Weighted clusters for the mixed-spin (1/2, 1) XY model on the pendant-spin Union Jack lattice, J = (0.5, 1, −0.2, −0.5), Δ = 0

Spins 1/2 (A, C and D sites) and 1 (B sites) sit on the infinite Union Jack lattice with one extra site hanging from every site. Its 2D cell has four sites (A, B, C, D), and A(1,0) is A shifted by (1,0) cells. Each cell's eight bonds form four symmetry classes:
class 1, J₁ = 0.5: A–A(1,0), A–A(0,1) (making a connected net)
class 2, J₂ = 1: A–B, A–B(1,0), A–B(0,−1), A–B(1,−1) (making a connected net)
class 3, J₃ = −0.2: A–C (to the pendant sites, making dimers)
class 4, J₄ = −0.5: B–D (to the pendant sites, making dimers)
H = Σ J (SˣᵢSˣⱼ + SʸᵢSʸⱼ + Δ SᶻᵢSᶻⱼ) counts each bond once, with Δ = 0 and ħ = 1. Bound the ground-state energy per site, e.

Bounds are rounded outwards (lower ones down, upper ones up), and the levels in the term-by-term sum down. Gaps and percentages come from the printed numbers.

Let t₁, t₂, t₃, t₄ be the means of ⟨SˣSˣ + SʸSʸ⟩ over each class and z₁, z₂, z₃, z₄ those of ⟨SᶻSᶻ⟩ over each class. Then e = 0.25 t₁ + t₂ − 0.05 t₃ − 0.125 t₄. One bond splits by its total Sᶻ, with levels −0.25, 0.25, 0 in class 1; ±√0.5, 0 in class 2; −0.1, 0.1, 0 in class 3; ±√0.125, 0 in class 4. Term by term, e ≥ −(1/2) × 0.25 − 0.7072 − (1/4) × 0.1 − (1/4) × 0.3536 = −0.9456.

Any state bounds e from above. These repeat a unit along the given cell vectors, perhaps with commuting or disjoint gates on top, so that interval arithmetic can evaluate them on the infinite lattice.
optimized unit | repeated by | e ≤
four unentangled spins | (1,0) (0,1) | −0.5125 + 10⁻⁶
four spins with 8 commuting gates exp(−iθSᶻSᶻ), one a bond, in local axes | (1,0) (0,1) | −0.5440
one 13-site and three 1-site clusters | (2,−2) (1,1) | −0.5351
one 13-site and three 1-site clusters joined by one 4-site and one 3-site gate | (2,0) (1,−2) | −0.5431

For Anderson's cluster bound, spread one cell's total couplings, 1 for t₁, 4 for t₂, −0.2 for t₃, −0.5 for t₄, 0 for z₁, 0 for z₂, 0 for z₃ and 0 for z₄, over the matching terms in a cluster, to make an operator W. Averaged over its symmetry copies, ⟨W⟩ = 4e in the ground state, so e ≥ λ/4 for its lowest eigenvalue λ. The weights can be tuned, and other terms added with weights that cancel over equivalent places, since neither changes that average. These are five of 15 clusters tried with tuned weights, each the best trade-off of bound and simplicity in its size range, except IV, picked as a weaker contrast:
I, B with its five neighbours and one further site: B, A(−1,1), A, A(−1,0), A(0,1), D, C(−1,1)
II, a class-2 bond with six of its ten neighbours: A, B, C, D, A(−1,0), A(0,1), B(1,0), B(0,−1)
III, B with its five neighbours and three further sites: B, A(−1,1), A, A(−1,0), A(0,1), D, C(−1,1), B(−1,0), B(0,1)
IV, B with its five neighbours and four further sites: B, D, A, A(−1,0), A(0,1), A(−1,1), C, C(−1,0), C(0,1), C(−1,1)
V, a class-2 bond with nine of its ten neighbours and two further sites: A, B, C, D, A(−1,1), A(−1,0), A(0,1), B(1,0), B(0,−1), A(1,0), A(0,−1), D(1,0), D(0,−1)

The table has certified lower bounds on e, with the number of free weights in brackets. The gap is from a row's best bound to the best trial state's energy, relative to that energy's magnitude, 0.5440.
cluster | sites | bonds by class | equal weights | tuned weights | added one- and two-site terms | added three-site terms | gap | seconds
I | 7 | 4+4+1+1 | −0.6065 | −0.6058 (6) | −0.6058 (12) | −0.6058 (20) | 11% | 0.3
II | 8 | 2+7+1+1 | −0.5986 | −0.5841 (6) | −0.5828 (11) | −0.5827 (29) | 7.1% | 0.9
III | 9 | 4+8+1+1 | −0.5949 | −0.5786 (10) | −0.5767 (21) | −0.5766 (55) | 6.0% | 4
IV | 10 | 4+4+4+1 | −0.6011 | none free | none free | none free | 10% | 0.2
V | 13 | 6+10+1+3 | −0.5891 | −0.5724 (16) | −0.5679 (53) | not run | 4.4% | 58
On V, tuned weights close 37% of the gap from −0.5891 and added one- and two-site terms 10%. The 9 sites of III beat the 10 of IV by 0.0245.

Number the sites of III from 1 to 9. Each row's terms share its weight evenly.
for | terms | equal weight | mean in a ground state of that W | tuned weight
t₁ | 2–4, 2–5 | 0.5 | 0.228 | 0.78
t₁ | 3–4, 3–5 | 0.5 | 0.217 | 0.22
t₂ | 1–2 | 0.5 | −0.508 | 2.47
t₂ | 1–3 | 0.5 | −0.602 | 0.28
t₂ | 1–4, 1–5 | 1 | −0.503 | 0.66
t₂ | 2–8, 2–9 | 1 | −0.555 | 0.66
t₂ | 4–8, 5–9 | 1 | −0.636 | −0.07
t₃ | 2–7 | −0.2 | 0.269 | −0.2
t₄ | 1–6 | −0.5 | 0.596 | −0.5
z₁ | 2–4, 2–5 | 0 | 0.009 | −0.11
z₁ | 3–4, 3–5 | 0 | 0.008 | 0.11
z₂ | 1–2 | 0 | −0.053 | −1.58
z₂ | 1–3 | 0 | −0.128 | 0.15
z₂ | 1–4, 1–5 | 0 | −0.071 | 0.51
z₂ | 2–8, 2–9 | 0 | −0.089 | 0.78
z₂ | 4–8, 5–9 | 0 | −0.161 | 0.14
z₃ | 2–7 | 0 | −0.024 | 0
z₄ | 1–6 | 0 | −0.110 | 0
Equal weights let t₂ be −0.636 on 4–8 but −0.503 on the equivalent 1–4. Tuning gives these two terms the weights −0.035 and 0.33, and both means become −0.554 in a mixture of the tuned W's lowest states. For total Sᶻ = 0, 1, 2, 3, 4, W's lowest levels are −2.3144, −2.3011, −2.2570, −2.1658, −1.9029, and no other sector goes below the least of them. With these rounded weights, interval Cholesky factorization proves W ≥ −2.3144, so e ≥ −0.5786.

That optimum still tells apart operators that the lattice makes equivalent. Added terms equalize the set below, the best of up to four tried, using one of the eleven further free weights.
added terms | mean beforehand | weight
SˣSˣ + SʸSʸ on 1–7 | −0.476 | 0.13
SˣSˣ + SʸSʸ on 7–8, 7–9 | −0.570 | −0.13
The 18 earlier weights are now 0.66, 0.34, 2.5, 0.3, 0.67, 0.53, 0, −0.2, −0.5, −0.23, 0.23, −1.64, 0.15, 0.55, 0.9, 0.04, 0, 0. With this rounding, W ≥ −2.3087, so e ≥ −0.5772, a gain of 0.0014. The table's −0.5767 comes from a separate certificate, with all 21 free weights tuned to seven decimals.

The best lower bound is the table's entry for V with added one- and two-site terms, whose certificate isn't printed. So −0.5679 ≤ e ≤ −0.5440, which is 0.0315 to 0.0554 below the unentangled state's −0.5125.
uncertified mean | optimum of cluster V | best trial state | difference × coefficient in e
t₁ | 0.2341 | 0.2260 | −0.0020
t₂ | −0.5438 | −0.5213 | 0.0225
t₃ | 0.2507 | 0.2465 | 0.0002
t₄ | 0.5606 | 0.5354 | 0.0032
z₁ | 0.0051 | 0.0115 | 0.0000
z₂ | −0.0683 | −0.0535 | 0.0000
z₃ | −0.0136 | −0.0084 | 0.0000
z₄ | −0.0736 | −0.0515 | 0.0000
The last column adds up to 0.0239, which is cluster V's gap.

Retuning cluster III, without added terms, at other values of Δ gives these bounds, beside some of its uncertified means:
Δ | e ≥ | z₁ | z₂ | z₃ | z₄
−0.6 | −0.5482 | 0.003 | −0.05 | −0.04 | −0.12
−0.4 | −0.5560 | 0.003 | −0.06 | −0.02 | −0.11
−0.2 | −0.5663 | 0.004 | −0.07 | −0.01 | −0.10
0.2 | −0.5932 | 0.01 | −0.09 | 0.01 | −0.06
0.4 | −0.6100 | 0.01 | −0.10 | 0.01 | −0.04
0.8 | −0.6508 | 0.03 | −0.13 | 0.03 | 0.004
Used as a trial state at another Δ, the original ground state has energy e + (0.25 z₁ + z₂ − 0.05 z₃ − 0.125 z₄)(Δ), which can't be below that row's bound. Since e ≤ −0.5440, Δ = 0.8 gives 0.25 z₁ + z₂ − 0.05 z₃ − 0.125 z₄ ≥ (−0.6508 + 0.5440)/0.8 ≥ −0.134 and Δ = −0.6 gives 0.25 z₁ + z₂ − 0.05 z₃ − 0.125 z₄ ≤ (−0.5482 + 0.5440)/(−0.6) ≤ 0.007.